Ground state of 17 particles with the Riesz repulsion 1/r⁶ in a 3D harmonic trap

17 identical classical particles move in 3 dimensions, each with the energy U = ρ²/2 at distance ρ from the centre. Each of the 136 pairs adds v = 1/r⁶, with r the straight-line distance. Enclose the lowest energy E₀ over all configurations.

Bounds are rounded outwards (lower ones down, upper ones up). Gaps come from the printed bounds.

The tangent in r² at r = 1.79 gives v ≥ 0.1216 − 0.028465r² (rounded outwards). As Σ_pairs r² ≤ 17 Σρ², each particle is left with U − 0.483905ρ² ≥ 0, and E₀ ≥ 16.53.

The best of 600 numerical descents (point group Td), with its particles grouped by ρ, and with distances and energies from the unrounded positions:
particles | ρ | nearest r | ΣU | Σv within
1 | 0 | 1.446 | 0 | 0
16 | 1.45 to 1.59 | 1.33 to 1.45 | 19.44 | 5.31
Pairs between rows add 1.17. The total, verified and rounded up, gives E₀ ≤ 25.92.

Let K(x, x′) = Σ_m K_m(ρ, ρ′) P_m(cos γ), with Legendre polynomials of the angle γ at the centre. If each K_m is a positive semidefinite form in a few functions of ρ, then Σ_ij K, with i = j included, is a sum of squares. Subtracting it and sharing the one-body terms among the pairs gives E₀ ≥ 136 min [v − 2K(x, x′) + W(x) + W(x′)] with W = [U − K(x, x)]/16. With functions adapted to the trial configuration above, a semidefinite program picks K at sampled positions, and the minimum is then bounded rigorously on small cells, and far out by the growth of U. Its dual, the relaxed optimum, is a pair distribution that no configuration need have. The table gives its (uncertified) particle count and mean ρ in zones cut midway between the rows above. Gaps are relative to 17a|v′(a)| = 18.4, with a = 1.33 the median nearest distance.
functions for m = 0, 1, … | relaxed optimum | lower bound | gap | seconds
3 1 1 | 1.56 at 0.18, 15.44 at 1.28 | 18.39 | 41% | 6.0
4 2 1 1 1 | 0.09 at 0.34, 16.91 at 1.3 | 21.42 | 24% | 6.6
4 3 2 2 1 1 1 | 1.05 at 0.1, 15.95 at 1.51 | 24.57 | 7.3% | 5.4
5 4 3 3 2 2 1 1 | 1.01 at 0.02, 15.99 at 1.55 | 25.61 | 1.7% | 5.1
6 4 4 3 3 2 2 2 1 1 1 0 1 | 1.01 at 0.03, 15.99 at 1.55 | 25.68 | 1.3% | 6.5

A harmonic costs nothing on a thin shell where its own sum vanishes. On the trial's largest row, the unrounded angles give Σ_ij P_m(cos γ) = 0, 0, 0.47, 0.04, 0, 9.49, 72.16, 15.79, 1.26, 0.7, 1.84, 38.07 for m = 1 to 12. Of the best kernel's gap of 0.24 (with shares from unrounded values), 24% is the trial's Σ_ij K, led by m = 3 (16%) and m = 9 (6%). Passing from sampled positions to whole cells loses 7%, and the rest is pairs above the minimum.

The number n of particles with ρ < 0.75 is 1 in the trial and 1.01 in the best kernel's relaxed optimum. Once n is fixed, pairs with two, one or no particles there can have separate minima. For n = 1 a new kernel gives 16 × 0.18685 + 120 × 0.18918 ≥ 25.69. One more kernel is made for n = 0 and one for n = 2 to 17 together (22 s in all), and each n takes the best bound from any kernel, the earlier ones included:
n | E, at least
0 | 26.19
1 | 25.69
2 | 25.89
3 | 26.19
4 to 17 | 26.49
Bounds above 25.92 rule out all but n = 1 and 2 for a ground state. In all, 25.69 ≤ E₀ ≤ 25.92, a gap of 1.3% against the tangent's 51%.